A sum of squares for the XXZ model on an infinite chain of period two

Each site has a spin ½ with Pauli matrices X, Y, Z, and a string is a product of these. H is the sum of h over all shifts of the site numbers by multiples of 2. Enclose the ground-state energy per cell, e₀, for
  h = −X₁X₂ − Y₁Y₂ + 2X₂X₃ + 2Y₂Y₃ + Z₁Z₂ + Z₂Z₃

Giving each term its own lowest eigenvalue, e₀ ≥ −8. The aim is to write the energy as a constant plus squares A†A, whose means cannot be negative. H is unchanged by shifts. Average the ground state over them, and write ≃ between operators that then have equal means. In A†A, two strings with real coefficients leave a cross term only if they commute, and a relative factor i reverses that. Take
  A₁ = Z₁Z₂ − 4Z₃Z₄ − 2iZ₃Y₄X₅ + 3iZ₃X₄Y₅
    A₁†A₁ = 30 − 8Z₁Z₂Z₃Z₄ + 16X₄X₅ + 24Y₄Y₅ − 12Z₄Z₅ ≃ 30 − 8Z₁Z₂Z₃Z₄ + 16X₂X₃ + 24Y₂Y₃ − 12Z₂Z₃
  A₂ = 6 − 2X₃X₄ − 2Y₃Y₄ + 2Y₄Y₅ + 3Z₄Z₅ + iX₂Z₃Y₄
    A₂†A₂ = 58 − 24X₃X₄ − 24Y₃Y₄ + 24Y₄Y₅ + 36Z₄Z₅ − 8Z₃Z₄ − 8Y₃Y₅ + 4X₂X₃ − 12X₄X₅ + 6X₂Z₃X₄Z₅ ≃ 58 − 24X₁X₂ − 24Y₁Y₂ + 24Y₂Y₃ + 36Z₂Z₃ − 8Z₁Z₂ − 8Y₁Y₃ − 8X₂X₃ + 6X₂Z₃X₄Z₅
  A₃ = 8 + 6X₂X₃ + Y₂Y₃ + 2Z₁Z₂ + 2Z₃Z₄ + iY₃X₄Z₅ + Y₁Y₃
    A₃†A₃ = 111 + 96X₂X₃ + 16Y₂Y₃ + 32Z₁Z₂ + 32Z₃Z₄ + 16Y₁Y₃ − 12Z₂Z₃ − 12X₂Z₃X₄Z₅ + 2Y₁Y₂ + 8Z₁Z₂Z₃Z₄ ≃ 111 + 96X₂X₃ + 16Y₂Y₃ + 64Z₁Z₂ + 16Y₁Y₃ − 12Z₂Z₃ − 12X₂Z₃X₄Z₅ + 2Y₁Y₂ + 8Z₁Z₂Z₃Z₄
Let W = A₁†A₁ + 2A₂†A₂ + A₃†A₃, and compare it with the energy term by term:
operator | coefficient in W | in 48h
X₁X₂ | 2·(−24) = −48 | −48
Y₁Y₂ | 2·(−24) + 2 = −46 | −48
X₂X₃ | 16 + 2·(−8) + 96 = 96 | 96
Y₂Y₃ | 24 + 2·24 + 16 = 88 | 96
Z₁Z₂ | 2·(−8) + 64 = 48 | 48
Z₂Z₃ | −12 + 2·36 − 12 = 48 | 48
Z₁Z₂Z₃Z₄ | −8 + 8 = 0 | 0
Y₁Y₃ | 2·(−8) + 16 = 0 | 0
X₂Z₃X₄Z₅ | 2·6 − 12 = 0 | 0
1 | 30 + 2·58 + 111 = 257 | 0
So 48h ≃ W − 257 − 2Y₁Y₂ + 8Y₂Y₃. As ⟨W⟩ ≥ 0 and no string's mean exceeds 1 in size, e₀ ≥ (−257 − 2 − 8)/48 = −89/16 = −5.5625.

For an upper bound, take the uniform mixture with X₂X₃ = Y₂Y₃ = −1, repeated every two sites. Only products of the fixed strings have nonzero means, so ⟨X₁X₂⟩ = ⟨Y₁Y₂⟩ = ⟨Z₁Z₂⟩ = 0, ⟨Z₂Z₃⟩ = −1. This gives ⟨h⟩ = 2·(−1) + 2·(−1) − 1 = −5.

Hence −5.5625 ≤ e₀ ≤ −5, a gap of 11% of the trial energy's depth below the spectrum's mean (at 0). A ring of 12 sites gives −5.274 (uncertified). Of the unrounded lower bound's slack in that ring, in shares rounded to add up, the squares in turn hold 23%, 47%, 15%, and the leftover terms 15%.